SU(2) electrons at fillings 2/5, 4/5 and 4/3 of the lowest Landau level, between two metal gates

Electrons with two degenerate flavours on the infinite plane are confined to the lowest Landau level, with ν particles per flux quantum. Lengths are in magnetic lengths ℓ, and energies in e²/ℓ. Metal planes lie at distance 6 on both sides. The pair potential is v(r) = Σⱼ (−1)ʲ/√(r² + 144j²), summed over all integers j, with transform v̂(k) = 2π tanh(6k)/k. We bound ε, the least interaction energy per particle less the uniform mean field, over all flavour states, in this projected model.

Bounds are rounded outwards: lower ones and their terms down, and upper ones (the trial states' energies) up. Gaps and percentages come from the printed numbers.

The guiding centres Rⱼ have a structure factor s = ⟨|Σⱼ exp(ik·Rⱼ)|²⟩/N ≥ 0, averaged over angles and without the mean density's peak. Write x = k² and [f] = ∫s f exp(−x/2) dx. A particle has on average aₘ = 2ν − 2(−1)ᵐ + [Lₘ] ≥ 0 partners of relative angular momentum m, with Laguerre's Lₘ(x). Swapping a pair's flavours gives −(−1)ᵐ, so the SU(2) generators' structure factor, also nonnegative, has moments [Lₘ]′ = 3 − (3/2)aₘ for even m and −3 + (1/2)aₘ for odd m. Pairs of holes can't be negative in number either, so aₘ ≥ 12 − 12/ν for odd m and 4 − 4/ν for even m. With U = v̂/(4π), ε = ε₀ + [U]/2, where ε₀ = −½∫U exp(−x/2) dx = −0.56941, rounded down. Since s ≥ 0, any W ≤ U has [W] ≤ [U], and any Y ≥ 0 has [Y] ≥ 0. A certificate is a W whose moment the constraints bound from below. Interval arithmetic proves each inequality for all x > 0.

ν = 2/5.
W = 0.3695L₀ + 0.042L₁ = 0.4115 − 0.042x ≤ U
Y = 0.001L₀ ≥ 0

x | 0.5 | 1 | 2 | 3.3 | 7 | 10 | 15
U | 0.7068 | 0.5000 | 0.3536 | 0.2752 | 0.1890 | 0.1581 | 0.1291
W | 0.3905 | 0.3695 | 0.3275 | 0.2729 | 0.1175 | −0.0085 | −0.2185
Y | 0.0010 | 0.0010 | 0.0010 | 0.0010 | 0.0010 | 0.0010 | 0.0010

So [W] − [Y]′ = 0.652 − 0.823ν + 0.371a₀ + 0.042a₁, and ε ≥ −0.5695 + 0.1614 = −0.4081.

ν = 4/5.
W = 0.219L₀ − 0.0005L₁ − 0.003L₂ = 0.2155 + 0.0065x − 0.003x²/2 ≤ U
Y = 0.002L₀ − 0.001L₁ + 0.002L₂ = 0.003 − 0.003x + 0.002x²/2 ≥ 0

x | 0.5 | 1 | 1.8 | 4 | 6.9 | 10 | 15
U | 0.7068 | 0.5000 | 0.3727 | 0.2500 | 0.1903 | 0.1581 | 0.1291
W | 0.2184 | 0.2205 | 0.2223 | 0.2175 | 0.1889 | 0.1305 | −0.0245
Y | 0.0018 | 0.0010 | 0.0008 | 0.0070 | 0.0299 | 0.0730 | 0.1830

So [W] − [Y]′ = 0.418 − 0.431ν + 0.222a₀, and ε ≥ −0.56941 + 0.03660 = −0.53281.

ν = 4/3.
W = 0.289L₀ + 0.017L₁ = 0.306 − 0.017x ≤ U

x | 0.5 | 1 | 2 | 4 | 6 | 10 | 15
U | 0.7068 | 0.5000 | 0.3536 | 0.2500 | 0.2041 | 0.1581 | 0.1291
W | 0.2975 | 0.2890 | 0.2720 | 0.2380 | 0.2040 | 0.1360 | 0.0510

So [W] = 0.068 + 0.289(a₀ − 1) + 0.017(a₁ − 3), and ε ≥ −0.56941 + 0.03400 = −0.53541.

Upper bounds come from Hartree–Fock states with full flavours and one partly filled. Uniform occupation f of a flavour gives its particles fε₀. One crystal that converged poorly is left out.

State | ν = 2/5 | ν = 4/5 | ν = 4/3
uniform occupation | −0.227 | −0.4555 | −0.4745
stripes | −0.336 (period 4.2) | −0.4848 (period 5) | −0.5036 (period 4.3)
triangular Wigner crystal | −0.355 | −0.4933 (of holes) | −0.5099
triangular crystal of 2-particle bubbles | −0.333 | – | −0.5009

Optimized lower bounds follow, first from the pair constraints up to a given m, and last with one group of them left out.

Constraints | ν = 2/5 | ν = 4/5 | ν = 4/3 | Time
s ≥ 0 alone | −0.570 | −0.5695 | −0.5695 | –
m ≤ 1 | −0.406 | −0.5378 | −0.5354 | 0.04 s
m ≤ 3 | −0.402 | −0.5313 | −0.5354 | 0.05 s
m ≤ 5 | −0.402 | −0.5305 | −0.5346 | 0.06 s
m ≤ 7 | −0.401 | −0.5299 | −0.5338 | 0.08 s
m ≤ 11 | −0.401 | −0.5297 | −0.5334 | 0.2 s
m ≤ 15 | −0.401 | −0.5296 | −0.5332 | 0.2 s
m ≤ 19 | −0.401 | −0.5296 | −0.5332 | 0.3 s
m ≤ 19 without aₘ ≥ 0 | −0.570 | −0.5695 | −0.5332 | –
m ≤ 19 without the flavour channel | −0.401 | −0.5319 | −0.5351 | –
m ≤ 19 without hole pairs | – | – | −0.5695 | –

With gaps relative to the best trial energy:
At ν = 2/5, −0.401 ≤ ε ≤ −0.355 (13%); at maximal polarization, the pair constraints of the one partly filled flavour give ε ≥ −0.399.
At ν = 4/5, −0.5296 ≤ ε ≤ −0.4933 (7.4%); at maximal polarization, the pair constraints of the one partly filled flavour give ε ≥ −0.4970.
At ν = 4/3, −0.5332 ≤ ε ≤ −0.5099 (4.6%); at maximal polarization, the pair constraints of the one partly filled flavour give ε ≥ −0.5185.

The first amplitudes at the relaxations' optima are uncertified, and 0 means under 0.0005.

m | 0 | 1 | 2 | 3 | 4 | 5 | 6 | 7
pseudopotential Vₘ | 0.773 | 0.332 | 0.223 | 0.169 | 0.136 | 0.113 | 0.0968 | 0.0841
ν = 2/5: aₘ with pair constraints | 0 | 0 | 0 | 0.83 | 3.48 | 1.87 | 0 | 0
in the best trial state | 0 | 0.58 | 0 | 2.01 | 0 | 2.11 | 0 | 1.28
ν = 4/5: aₘ with pair constraints | 0 | 1.45 | 3.24 | 2.08 | 0 | 0.22 | 0 | 6.85
in the best trial state | 0 | 3.00 | 0 | 3.04 | 0 | 3.18 | 0 | 3.35
ν = 4/3: aₘ with pair constraints | 1.00 | 3.20 | 2.53 | 4.36 | 1.00 | 3.00 | 1.00 | 4.81